Weighted Anderson clusters for a spin-½ Heisenberg strip with four sites, two squares, one octagon and one pendant spin per cell

Each cell n ∈ ℤ has spins aₙ, bₙ, cₙ and dₙ of length ½ (ħ = 1), and

H = Σₙ [aₙ·bₙ + 2 (aₙ·aₙ₊₁ + cₙ·dₙ) + bₙ·cₙ + bₙ·bₙ₊₁ + cₙ·cₙ₊₁].

Bound the ground-state energy per cell, e, by sharing each coupling among its copies in a finite cluster, equally and then optimally.

Gaps and percentage ranges come from the printed, rounded bounds, and the ranges are rounded outwards (lower ends down, upper ends up).

If the translates of K add up to H, then e is at least K's lowest level. All bounds are verified and rounded outwards. On the consecutive sites a₁, b₁, c₁, d₁, a₂, b₂, c₂ (written a₁…c₂), equal shares give

K = (1/2) (a₁·b₁ + a₂·b₂ + b₁·c₁ + b₂·c₂) + 2 (a₁·a₂ + c₁·d₁) + b₁·b₂ + c₁·c₂.

The sectors of K begin at −4.029 for total spin ½ (14 multiplets), −2.885 for 3/2 (14), −0.583 for 5/2 (6) and 2 for 7/2 (1). So e ≥ −4.029.

On c₁…c₃, equal shares give

K = (1/2) (a₂·b₂ + a₃·b₃ + b₂·c₂ + b₃·c₃ + c₁·c₂ + c₂·c₃) + 2 a₂·a₃ + b₂·b₃ + c₁·d₁ + c₂·d₂.

The sectors of K begin at −4.0124 for total spin ½ (42 multiplets), −3.144 for 3/2 (48), −2.023 for 5/2 (27), −0.331 for 7/2 (8) and 2 for 9/2 (1). So e ≥ −4.013.

The lowest multiplet has ⟨b₂·c₂⟩ = −0.17 and ⟨b₃·c₃⟩ = −0.28; ⟨c₁·d₁⟩ = −0.73 and ⟨c₂·d₂⟩ = −0.63; ⟨c₁·c₂⟩ = −0.11 and ⟨c₂·c₃⟩ = −0.27. To first order, moving part of a positive coupling to a copy with a higher mean raises the level. Optimizing and rounding gives

K = 0.5 a₂·b₂ + 0.5 a₃·b₃ + 2 a₂·a₃ + 0.75 b₂·c₂ + 0.25 b₃·c₃ + b₂·b₃ + 0.25 c₁·d₁ + 1.75 c₂·d₂ + 0.5 c₁·c₂ + 0.5 c₂·c₃.

The sectors of K begin at −3.951 for total spin ½, −3.724 for 3/2, −2.720 for 5/2, −0.459 for 7/2 and 2 for 9/2. So e ≥ −3.951.

Matrix-product states of bond dimension χ give e ≤ −2.683 (χ = 2), −2.977 (χ = 4), −3.115 (χ = 8), −3.149 (χ = 16), −3.165 (χ = 32) and −3.167 (χ = 48). For 11 of the 25 clusters tried, picked by their results, the table has the lower bound with equal shares, that level's total spin, and the bound with optimized shares. A gap is the distance to −3.167 as a fraction of |e| ≈ 3.167.

cluster | spins | states | equal shares | total spin | gap | optimized | gap | time
a₁…c₂ | 7 | 128 | −4.029 | ½ | 27% | −4.008 | 27% | 0.03 s
a₁…d₂ | 8 | 256 | −4.007 | 0 | 27% | −4.007 | 27% | 0.02 s
a₁…a₃ | 9 | 512 | −3.546 | ½ | 12% | −3.536 | 12% | 0.07 s
a₁…b₃ | 10 | 1024 | −3.502 | 0 | 11% | −3.387 | 6.9% | 0.2 s
b₁…c₃ | 10 | 1024 | −3.889 | 0 | 23% | −3.737 | 18% | 0.2 s
c₁…d₃ | 10 | 1024 | −3.984 | 0 | 26% | −3.945 | 25% | 0.1 s
d₁…a₄ | 10 | 1024 | −3.546 | degenerate | 12% | −3.536 | 12% | 0.1 s
a₁…c₃ | 11 | 2048 | −3.498 | ½ | 10% | −3.338 | 5.4% | 0.3 s
b₁…a₄ | 12 | 4096 | −3.350 | 1 | 5.8% | −3.324 | 5.0% | 0.4 s
a₁…a₄ | 13 | 8192 | −3.383 | ½ | 6.8% | −3.298 | 4.1% | 0.8 s
a₁…b₄ | 14 | 16384 | −3.418 | 0 | 7.9% | −3.290 | 3.9% | 5 s

So −3.290 ≤ e ≤ −3.167. The lower bound comes from the row a₁…b₄, whose shares are listed below. The cluster c₁…d₃, which cuts a₁·a₂, b₁·c₁, b₁·b₂, c₀·c₁ on the left and a₃·a₄, b₃·b₄, c₃·c₄ on the right, leaves an optimized gap of 0.778, which is 3.5 times the 0.220 of a₁…b₃, which cuts a₀·a₁, b₀·b₁, c₀·c₁ on the left and a₃·a₄, b₃·c₃, b₃·b₄, c₂·c₃ on the right. On a₁…c₃ optimizing gains 0.160. With the rest kept equal, reweighting aₙ·bₙ, bₙ·cₙ, bₙ·bₙ₊₁ and cₙ·cₙ₊₁ alone recovers 91% of the unrounded gain; aₙ·aₙ₊₁ and cₙ·dₙ alone, 8% (separate gains need not add up).

On a₁…b₄, the rounded shares below, listed from left to right, prove e ≥ −3.290. At the optimum, some state of the lowest level gives all copies of a term one mean. The means are uncertified.

term | copies' means at equal shares | new shares | common mean at the optimum | trial state
aₙ·bₙ | −0.30, −0.23, −0.24, −0.31 | 0.01, 0.57, 0.44, −0.02 | −0.271 | −0.331
aₙ·aₙ₊₁ | −0.59, −0.29, −0.59 | 0.56, 1, 0.44 | −0.458 | −0.398
bₙ·cₙ | −0.19, −0.18, −0.16 | 0.02, 0.76, 0.22 | −0.186 | −0.172
bₙ·bₙ₊₁ | −0.54, −0.29, −0.56 | 0.3, 0.5, 0.2 | −0.421 | −0.373
cₙ·dₙ | −0.68, −0.65, −0.69 | 0.08, 1.6, 0.32 | −0.672 | −0.685
cₙ·cₙ₊₁ | −0.19, −0.18 | 0.47, 0.53 | −0.153 | −0.126

The classical energy is −2, so fluctuations deepen it by 58.3 to 64.5%. Linear spin-wave theory gives −2.9161, above [−3.290, −3.167].

With coupling J on aₙ·bₙ, bₙ·cₙ, bₙ·bₙ₊₁ and cₙ·cₙ₊₁, the cluster c₁…c₃ has these rounded best shares. The upper bounds use χ ≤ 16.

J | equal-share bound | shares of aₙ·bₙ | bₙ·cₙ | cₙ·dₙ | cₙ·cₙ₊₁ | e ≥ | e ≤
0.25 | −3.216 | 0.15, 0.1 | 0.25, 0 | 0.05, 1.95 | 0.15, 0.1 | −3.202 | −2.524
0.5 | −3.458 | 0.3, 0.2 | 0.4, 0.1 | 0.1, 1.9 | 0.3, 0.2 | −3.429 | −2.703
1.5 | −4.649 | 1, 0.5 | 1.25, 0.25 | 0.25, 1.75 | 0.75, 0.75 | −4.548 | −3.685
2 | −5.343 | 1.25, 0.75 | 1.5, 0.5 | 0.25, 1.75 | 1, 1 | −5.201 | −4.279